Which of P, Q, G, T1 and T2 are needed: two Cr–C π bonds and four lone pairs of Cr(CO)₆ with its C12–O13 bond stretched to 2.75 Å

Cr(CO)₆, octahedral at the metal, with its C12–O13 bond stretched from 1.15 to 2.75 Å. Bond lengths in Å: Cr–C12 1.89. We keep 12 electrons in 8 atom-centred combinations of RHF/6-31G orbitals, and freeze the other 96. They are 1 = s(O13), 2 = sp(C12), 3 = px(O13), 4 = py(O13), 5 = dxz(Cr), 6 = px(C12), 7 = dyz(Cr), 8 = py(C12).

H = Σ h_pq E_pq + ½ Σ (pq|rs)(E_pq E_rs − δ_qr E_ps), where E_pq = a_p†a_q + b_p†b_q, and a and b annihilate up and down electrons. Our bounds are for this finite model, defined by these rounded integrals, with h_pq = h_qp, (pq|rs) = (qp|rs) = (rs|pq) and all others zero. All energies are in millihartree.
h11 = −5710, h22 = −3586, h33 = −5049, h44 = −5049, h55 = −2703, h66 = −3149, h77 = −2703, h88 = −3149, h12 = −25, h35 = 2, h36 = 11, h47 = 2, h48 = 11, h56 = 4, h78 = 4
(11|11) = 795, (11|22) = 233, (11|33) = 768, (11|44) = 768, (11|55) = 111, (11|66) = 186, (11|77) = 111, (11|88) = 186, (22|22) = 632, (22|33) = 229, (22|44) = 229, (22|55) = 209, (22|66) = 541, (22|77) = 209, (22|88) = 541, (33|33) = 799, (33|44) = 719, (33|55) = 110, (33|66) = 184, (33|77) = 110, (33|88) = 184, (44|44) = 799, (44|55) = 110, (44|66) = 184, (44|77) = 110, (44|88) = 184, (55|55) = 487, (55|66) = 250, (55|77) = 459, (55|88) = 247, (66|66) = 594, (66|77) = 247, (66|88) = 534, (77|77) = 487, (77|88) = 250, (88|88) = 594
(12|12) = 2, (13|13) = 157, (14|14) = 157, (23|23) = 1, (24|24) = 1, (25|25) = 1, (26|26) = 90, (27|27) = 1, (28|28) = 90, (34|34) = 40, (56|56) = 4, (57|57) = 20, (58|58) = 1, (67|67) = 1, (68|68) = 30, (78|78) = 4
(11|12) = −1, (11|35) = −1, (11|36) = −4, (11|47) = −1, (11|48) = −4, (11|56) = 3, (11|78) = 3, (22|12) = −1, (22|56) = 20, (22|78) = 20, (33|12) = −1, (33|35) = −1, (33|36) = −4, (33|47) = −1, (33|48) = −3, (33|56) = 3, (33|78) = 3, (44|12) = −1, (44|35) = −1, (44|36) = −3, (44|47) = −1, (44|48) = −4, (44|56) = 3, (44|78) = 3, (55|56) = 17, (55|78) = 15, (66|12) = −2, (66|36) = −1, (66|48) = −1, (66|56) = 19, (66|78) = 16, (77|56) = 15, (77|78) = 17, (88|12) = −2, (88|36) = −1, (88|48) = −1, (88|56) = 16, (88|78) = 19
(13|16) = −1, (13|26) = 5, (14|18) = −1, (14|28) = 5, (16|26) = −1, (18|28) = −1, (23|26) = 1, (24|28) = 1, (25|26) = 6, (27|28) = 6, (56|78) = 3, (57|68) = 3, (58|67) = 1, (58|68) = 1, (67|68) = 1

We want the energy E of the lowest singlet to within 0.5. In which order should the standard conditions be added, and which make others redundant? The variational 2-RDM (two-electron reduced density matrix) lower bound, or bootstrap, is a semidefinite program. Its unknowns are the one- and two-body moments (expectation values), and it minimizes ⟨H⟩ under conditions that the true state meets. The moments that it finds, the minimizer, need not be those of any state. They can be taken real, and averaged over spin rotations and the changes of orbitals' signs that leave H unchanged. They obey the sum rules ⟨N⟩ = 12, ⟨E_pq N⟩ = 12⟨E_pq⟩ and ⟨S²⟩ = 0, with ⟨b_p†a_q S₊⟩ = 0 since S₊ = Σ a_p†b_p annihilates a singlet. The usual conditions are ⟨O†O⟩ ≥ 0 for every O that removes two electrons (the P condition), adds two (Q) or moves one (G), and each splits into a singlet and a triplet block by the spin of O. We start with G alone. We leave aside doublet T2, which is by far the largest block. At each step we try several further conditions, and keep the cheapest that meets the target, or else the cheapest that gains at least two thirds as much as the best.

For orbital 1, say, α1 = a1†a1, β1 = b1†b1, α1′ = 1 − α1, n1 = E11, m1 = 2 − n1, q1 = n1 − 1, S1 is its spin, and z1 and s1 project on zero and single occupation. A configuration lists the number of electrons in each orbital. The upper bound comes from a trial state, here the lowest singlet eigenvector, at −28735.739. Its main configurations, with their weights rounded down, are 22221120 29.8%, 22222011 29.8%, 22222020 29.0%, 22221111 6.3%, 22220220 1.2%, 22222002 1.2%. Numbers are computed in floating point unless they are called proved. Proved bounds are rounded outwards. Unproved energies and gains can be off by 1 in their last digit, as we round them so that they add up. Working uses the printed numbers, an expectation value given without working uses the unrounded moments, and a 0 may be a small number rounded.

Step 1. G alone gives −28768.938, which leaves a gap of 33.199. We show a few of the moments, rounded, in units of 10⁻³. We mostly pick ones that differ a lot from the trial state's, or that a test below depends on.
moment | meaning | trial state | minimizer
m2 | holes in sp(C12) | 42 | 95
m3 | holes in px(O13) | 1 | 27
m4 | holes in py(O13) | 1 | 27
z3 | px(O13) empty | 0 | −12
z4 | py(O13) empty | 0 | −12
E62² | a pair from sp(C12) to px(C12) | −159 | −333
E82² | a pair from sp(C12) to py(C12) | −159 | −333
Against the trial state, the minimizer changes the terms of H that move no electrons by −2.17. Among the others, it saves most on moving a pair from sp(C12) to px(C12) (−15.66), then a pair from sp(C12) to py(C12) (−15.66).

To find the numbered tests, we scan thousands of simple inequalities at the minimizer, and pick a few that it breaks, favouring short ones with a large estimated gain.

(1) This tests the amplitude for moving a pair from sp(C12) to px(C12) with the Q operators u = a2†b2†, v = a6†b6† and w = a8†b8†.
⟨u†u⟩ = ⟨α2′β2′⟩ = ⟨z2⟩ = 43
⟨v†v⟩ = ⟨α6′β6′⟩ = ⟨½ − ½ q6 − ½ s6⟩ = 500 − ½(−529) − ½(421) = 554
⟨w†w⟩ = ⟨α8′β8′⟩ = ⟨½ − ½ q8 − ½ s8⟩ = 500 − ½(−529) − ½(421) = 554
⟨u†v⟩ = ⟨a6†b6†b2a2⟩ = ⟨½ E62²⟩ = ½(−333) = −166.5
⟨u†w⟩ = ⟨a8†b8†b2a2⟩ = ⟨½ E82²⟩ = ½(−333) = −166.5
⟨v†w⟩ = ⟨a8†b8†b6a6⟩ = ⟨½ E86²⟩ = ½(−50) = −25
For O = 5u + v + w, ⟨O†O⟩ = 25(43) + 554 + 554 + 10(−166.5) + 10(−166.5) + 2(−25) = −1197, which is impossible. The trial state gives 158.

(2) X = m1 + m3 + m4, or 6 less the electrons in s(O13), px(O13) and py(O13), takes integer values, so X² ≥ X.
⟨X⟩ = ⟨m1 + m3 + m4⟩ = 2 + 27 + 27 = 56
⟨X²⟩ = ⟨m1 + m3 + m4 + 2 z1 + 2 z3 + 2 z4 + 2 m1m3 + 2 m1m4 + 2 m3m4⟩ = 2 + 27 + 27 + 2(1) + 2(−12) + 2(−12) + 2(−2) + 2(−2) + 2(2) = 6
⟨½X(X − 1)⟩ = ½(6) − ½(56) = −25, which is impossible. The trial state gives 0.

Erdahl's T1 condition is ⟨O†O + OO†⟩ ≥ 0 for any sum O of products of three annihilators. The three-body terms cancel. T2 is like T1, but for products of a creator followed by two annihilators. Doublet or quartet limits O to that spin.
A condition's cost is its number of Lagrange multipliers: one for an equation or inequality, and r(r + 1)/2 for each spin block with r rows, which makes 6304 for P, Q and G. Its least eigenvalue is that of its matrix at the current minimizer, in the moments' units, with a row for each distinct product of operators. Its gain is the rise in the bound when we add it and solve again.
condition | cost | least eigenvalue | gain
singlet P | 666 | −74 | 6.243
triplet P | 406 | 23 | 0.000
singlet Q | 666 | −97 | 26.983
triplet Q | 406 | −9.9 | 10.037
doublet T1 | 14196 | −75 | 21.188
quartet T1 | 1596 | −21 | 2.556
quartet T2 | 25200 | −73 | 26.267
We keep singlet Q, and the gap falls to 6.216.

Step 2. The unit is now 10⁻⁴.
moment | meaning | trial state | minimizer
m2 | holes in sp(C12) | 421 | 704
m2m5 | holes in sp(C12) times holes in dxz(Cr) | 125 | 455
m2q8 | holes in sp(C12) times excess electrons in py(C12) | 125 | 455
E62² | a pair from sp(C12) to px(C12) | −1588 | −2046
E67E75 | electrons from dyz(Cr) to px(C12) and from dxz(Cr) to dyz(Cr) | −1159 | −1328

(3) This tests the amplitude for moving an electron from dxz(Cr) to px(C12) with the T1 operators u = a2a6a8 and v = a2a5a8, writing (u,v) for ⟨u†v + vu†⟩.
(u,u) = ⟨α2α6α8 + α2′α6′α8′⟩ = ⟨¼ + ¼ q6 + ¼ q8 − ¼ m2q6 − ¼ m2q8 + ¼ q6q8 + ⅓ S2·S6 + ⅓ S2·S8 + ⅓ S6·S8⟩ = 2500 + ¼(−5735) + ¼(−5735) − ¼(455) − ¼(455) + ¼(3050) + ⅓(−6) + ⅓(−6) + ⅓(5) ≈ 165
(v,v) = ⟨α2α5α8 + α2′α5′α8′⟩ = ⟨½ − ¼ m2 − ¼ m5 + ½ q8 + ¼ m2m5 − ¼ m2q8 − ¼ m5q8 + ⅓ S2·S5 + ⅓ S2·S8 + ⅓ S5·S8⟩ = 5000 − ¼(704) − ¼(3907) + ½(−5735) + ¼(455) − ¼(455) − ¼(−2961) + ⅓(6) + ⅓(−6) + ⅓(−60) = 1700
(u,v) = ⟨−a6†a5α2′ + a6†a5α8⟩ = ⟨⅙ E65 − ⅙ E65m2 + ⅙ E65q8 − ⅙ E62E25 − ⅙ E85E68⟩ = ⅙(−7197) − ⅙(167) + ⅙(5125) − ⅙(80) − ⅙(1247) ≈ −594
For O = 3u + v, (O,O) = 9(165) + 1700 + 6(−594) = −379, which is impossible. The trial state gives 65.

(4) This tests the amplitude for moving an electron from dxz(Cr) to px(C12) with the Q operators u = b5†b7† and v = b6†b7†.
⟨u†u⟩ = ⟨β5′β7′⟩ = ⟨¼ m5m7 + ⅓ S5·S7⟩ = ¼(614) + ⅓(30) = 163.5
⟨v†v⟩ = ⟨β6′β7′⟩ = ⟨¼ m7 − ¼ q6m7 + ⅓ S6·S7⟩ = ¼(3907) − ¼(−2961) + ⅓(−60) = 1697
⟨u†v⟩ = ⟨−b6†b5β7′⟩ = ⟨−⅙ E65m7 − ⅙ E67E75⟩ = −⅙(−2232) − ⅙(−1328) ≈ 593
For O = 3u − v, ⟨O†O⟩ = 9(163.5) + 1697 − 6(593) = −389.5, which is impossible. The trial state gives 59.

condition | cost | least eigenvalue | gain
singlet P | 666 | −156 | 0.496
triplet P | 406 | 115 | 0.000
triplet Q | 406 | −83 | 4.232
doublet T1 | 14196 | −212 | 5.198
quartet T1 | 1596 | −83 | 2.638
quartet T2 | 25200 | −280 | 5.511
We keep triplet Q, and the gap falls to 1.984.

Step 3.
moment | meaning | trial state | minimizer
z2 | sp(C12) empty | 211 | 238
S2·S5 | spin correlation of sp(C12) and dxz(Cr) | 0 | −23
S2·S7 | spin correlation of sp(C12) and dyz(Cr) | 0 | −23
E62² | a pair from sp(C12) to px(C12) | −1588 | −1673
E86² | a pair from px(C12) to py(C12) | 70 | −204

(5) This tests a diagonal element of T2 on sp(C12) and dxz(Cr), with u = b2†a2a5.
(u,u) = ⟨α2β2′α5 + α2′β2α5′⟩ = ⟨½ m2 − z2 + ⅔ S2·S5⟩ = ½(482) − 238 + ⅔(−23) ≈ −12.3, which is impossible. The trial state gives 0.2.

(6) W = 3 S2·S5 + 2 S2·S7 vanishes unless sp(C12) has an unpaired electron. If only orbital 5 has one too, W ≥ −9/4, and if only 7 has, W ≥ −3/2. If both have, W is 5/4 in the quartet and −5/4 ± ½√7 in the doublets. So, rounding down, W ≥ −(21/8) s2.
⟨(21/8) s2 + 3 S2·S5 + 2 S2·S7⟩ = (21/8)(7) + 3(−23) + 2(−23) ≈ −97, which is impossible. The trial state gives 0.8.

condition | cost | least eigenvalue | gain
singlet P | 666 | −187 | 0.545
triplet P | 406 | 37 | 0.000
doublet T1 | 14196 | −187 | 1.229
quartet T1 | 1596 | 0 | 0.000
quartet T2 | 25200 | −151 | 1.291
The last addition has cut the gain of quartet T1 from 2.638 to 0.000. We keep doublet T1, and the gap falls to 0.755.

Step 4.
moment | meaning | trial state | minimizer
m2 | holes in sp(C12) | 421 | 442
S5·S6 | spin correlation of dxz(Cr) and px(C12) | −2769 | −2789
S7·S8 | spin correlation of dyz(Cr) and py(C12) | −2769 | −2789
E62² | a pair from sp(C12) to px(C12) | −1588 | −1633
E82² | a pair from sp(C12) to py(C12) | −1588 | −1633
Against the trial state, the minimizer changes the terms of H that move no electrons by +0.27. Among the others, it saves most on moving a pair from sp(C12) to px(C12) (−0.41), then a pair from sp(C12) to py(C12) (−0.41).

condition | cost | least eigenvalue | gain
singlet P | 666 | 1.3 | 0.000
triplet P | 406 | 24 | 0.000
quartet T1 | 1596 | 0 | 0.000
quartet T2 | 25200 | −5.4 | 0.140
We keep quartet T2, and the gap falls to 0.615.

In one more step we solve with 3 conditions, but find none that narrows the gap, so we stop.

The bound falls short of the target.

T2′ extends T2 by letting each of its two squares add its own single annihilators, on any of the same orbitals, to O.
We are left with singlet G, triplet G, singlet Q, triplet Q, doublet T1 and quartet T2, which cost 44628 and leave 0.615. For comparison, P, Q and G leave 1.439, and all nine blocks leave 0.615. Adding all of T2′ to those, at a cost of 164856, would leave 0.034.

For the conditions that we kept, the Lagrange multipliers write H as a constant plus terms with nonnegative expectation values (a sum-of-squares certificate, too long to print). Rounding them and the trial state, checking in exact arithmetic and rounding the result outwards proves −28736.355 ≤ E ≤ −28735.739.
Evaluating the certificate in the trial state shows where the remaining gap is, rounded so as to add up: 0.328 in singlet G, 0.002 in triplet G, 0.032 in singlet Q, 0.001 in triplet Q, 0.144 in doublet T1 and 0.108 in quartet T2.